A ground-state bootstrap for a spin-½ chain with XXZ, ZXX, XZ, ZX and Z terms

Each site n ∈ ℤ has a spin ½, with Pauli matrices Xₙ, Yₙ, Zₙ, and

H = Σₙ [−XₙXₙ₊₁Zₙ₊₂ − ZₙXₙ₊₁Xₙ₊₂ − 1.5 (XₙZₙ₊₁ + ZₙXₙ₊₁) + Zₙ].

Without a trial state, bound ⟨Zₙ⟩ and the energy per site, e, in every translation-invariant ground state.

Bounds are rounded outwards (lower ones down, upper ones up). Widths and percentages come from the printed bounds.

A ground state is stationary and no local operator A can lower its energy, so ⟨[H, A]⟩ = 0 and ⟨A†[H, A]⟩ ≥ 0. Here

[H, Xₙ] = 2i(Yₙ − 1.5Xₙ₋₁Yₙ − 1.5YₙXₙ₊₁ − Xₙ₋₂Xₙ₋₁Yₙ − YₙXₙ₊₁Xₙ₊₂),
[H, Yₙ] = 2i(−Xₙ + 1.5Xₙ₋₁Xₙ − 1.5Zₙ₋₁Zₙ + 1.5XₙXₙ₊₁ − 1.5ZₙZₙ₊₁ + Xₙ₋₂Xₙ₋₁Xₙ − Zₙ₋₂Xₙ₋₁Zₙ − Xₙ₋₁ZₙZₙ₊₁ − Zₙ₋₁ZₙXₙ₊₁ + XₙXₙ₊₁Xₙ₊₂ − ZₙXₙ₊₁Zₙ₊₂),
[H, Zₙ] = 2i(1.5Zₙ₋₁Yₙ + 1.5YₙZₙ₊₁ + Zₙ₋₂Xₙ₋₁Yₙ + Xₙ₋₁YₙZₙ₊₁ + Zₙ₋₁YₙXₙ₊₁ + YₙXₙ₊₁Zₙ₊₂).

A semidefinite program over locally translation-invariant density matrices on four spins gives only ⟨Zₙ⟩ ≥ −1. Each line adds one equation, or the real part of one inequality, rescaled and with its strings translated to the origin. It was picked for its gain and brevity, from up to 12 violated ones tried at that step. Its value at the previous optimum and the program's new bound follow. Any last steps that gained almost nothing are left out.
- A = Y₁Z₂: ⟨3Z₁ + 4X₁Z₂ − 3X₁X₂Z₃ − 3Y₁Y₂Z₃ + 3Z₁Z₂Z₃ − 2X₁X₂X₃Z₄ − 2Y₁Y₂X₃Z₄ + 2Z₁X₂Z₃Z₄⟩ = 0 (was −6.00), and now ⟨Zₙ⟩ ≥ −0.830.
- A = Y₁: ⟨X₁ − 3X₁X₂ + 3Z₁Z₂ − 2X₁X₂X₃ + X₁Z₂Z₃ + 2Z₁X₂Z₃ + Z₁Z₂X₃⟩ = 0 (was −0.83), and now ⟨Zₙ⟩ ≥ −0.781.
- A = Y₁X₂: ⟨3X₁ − 2X₁X₂ + 2Y₁Y₂ − 2Z₁Z₂ + 2X₁X₃ − 2Z₁Z₃ + 3X₁X₂X₃ − 3Y₁Y₂X₃ − 3Z₁Z₂X₃ + 2X₁X₂X₃X₄ − 2Y₁Y₂X₃X₄ − 2Z₁X₂Z₃X₄⟩ = 0 (was −0.50), and now ⟨Zₙ⟩ ≥ −0.779.

Starting afresh from ⟨Zₙ⟩ ≤ 1:
- A = Y₁Z₂: ⟨3Z₁ + 4X₁Z₂ − 3X₁X₂Z₃ − 3Y₁Y₂Z₃ + 3Z₁Z₂Z₃ − 2X₁X₂X₃Z₄ − 2Y₁Y₂X₃Z₄ + 2Z₁X₂Z₃Z₄⟩ = 0 (was 6.00), and now ⟨Zₙ⟩ ≤ 0.830.
- A = Y₂ − iX₁X₂: ⟨3Z₁ − 6X₁Z₂ + 3Y₁Y₂ − 6Z₁X₂ + 3X₁X₃ − 5X₁X₂Z₃ + 2Y₁Y₂X₃ − 5Z₁X₂X₃ + 2X₁X₃X₄⟩ ≤ −3 (was 8.05), and now ⟨Zₙ⟩ ≤ 0.616.
- A = 2X₁ + iY₁X₂: ⟨12Z₁ − 15X₁Z₂ − 21Z₁X₂ + 12X₁X₃ − 12X₁X₂Z₃ − 16Z₁X₂X₃ + 8X₁X₂X₄⟩ ≤ −12 (was −7.34), and now ⟨Zₙ⟩ ≤ 0.587.
- A = X₁ + X₂ − X₁X₂: ⟨5Z₁ − 4X₁Z₂ − 4Z₁X₂ + X₁Z₃ + Z₁X₃ − 2X₁X₂Z₃ + 3X₁Z₂X₃ − 2Z₁X₂X₃ + X₁X₂Z₃X₄ + X₁Z₂X₃X₄⟩ ≤ 0 (was 0.58), and now ⟨Zₙ⟩ ≤ 0.579.

Starting afresh from e ≤ 2.540:
- A = Y₁ − 2iX₁X₂: ⟨9Z₁ − 15X₁Z₂ + 6Y₁Y₂ − 15Z₁X₂ + 6X₁X₃ − 11X₁X₂Z₃ + 4X₁Y₂Y₃ − 11Z₁X₂X₃ + 4X₁X₂X₄⟩ ≤ −6 (was 31.12), and now e ≤ 0.238.
- A = 2Z₁ − iY₁Z₂: ⟨8X₁ + 2Z₁ − 21X₁Z₂ − 15Z₁X₂ + 12Z₁Z₃ − 22X₁X₂Z₃ − 18Z₁X₂X₃ + 8Z₁X₂Z₄⟩ ≤ −12 (was 9.07), and now e ≤ 0.069.
- A = Z₁X₂ − iZ₁Y₂: ⟨6X₁ − 4Z₁ + 4X₁X₂ + 3X₁Z₂ + 15Z₁X₂ + 4X₁X₂Z₃ + 12Z₁X₂X₃ + 6Z₁X₂Z₃ + 4Z₁X₂X₃Z₄⟩ ≥ 4 (was −2.32), and now e ≤ 0.043.

The state may be averaged over complex conjugation and over the Pauli strings that commute with H, which settles many equations. With the remaining ones that fit the window (for single strings A within it), and the inequalities of all A on k adjacent spins, the bounds are as follows. Widths are those of e, relative to the estimate |e| ≈ 2.41508 from the trial state below.

spins | k | equations | ⟨Zₙ⟩ | e | width / |e| | time
3 | 1 | 1 | −0.901 to 0.651 | −3.155 to 0.001 | 131% | 0.06 s
4 | 2 | 5 | −0.765 to 0.453 | −2.540 to −0.944 | 66% | 0.2 s
5 | 3 | 22 | −0.692 to 0.338 | −2.533 to −1.838 | 29% | 2 s
6 | 3 | 94 | −0.671 to 0.312 | −2.436 to −1.921 | 21% | 29 s

A matrix-product state of bond dimension 32 has ⟨Zₙ⟩ = −0.6476 and proves e ≤ −2.41508. On five spins:

conditions | ⟨Zₙ⟩
equations only | −0.704 to 0.704
equations, k = 1 | −0.704 to 0.500
equations, k = 2 | −0.702 to 0.399
equations, k = 3 | −0.692 to 0.338
e ≤ −2.41508 only | −0.745 to 0.143
equations, k = 3, e ≤ −2.41508 | −0.668 to −0.082

On five spins positivity alone gives e ≥ −2.533, and commutators add nothing to these digits. Without a trial state, the best bounds are −0.671 ≤ ⟨Zₙ⟩ ≤ 0.312 and −2.436 ≤ e ≤ −1.921. They come from the first table's row for six spins. The programs' certificates are not printed.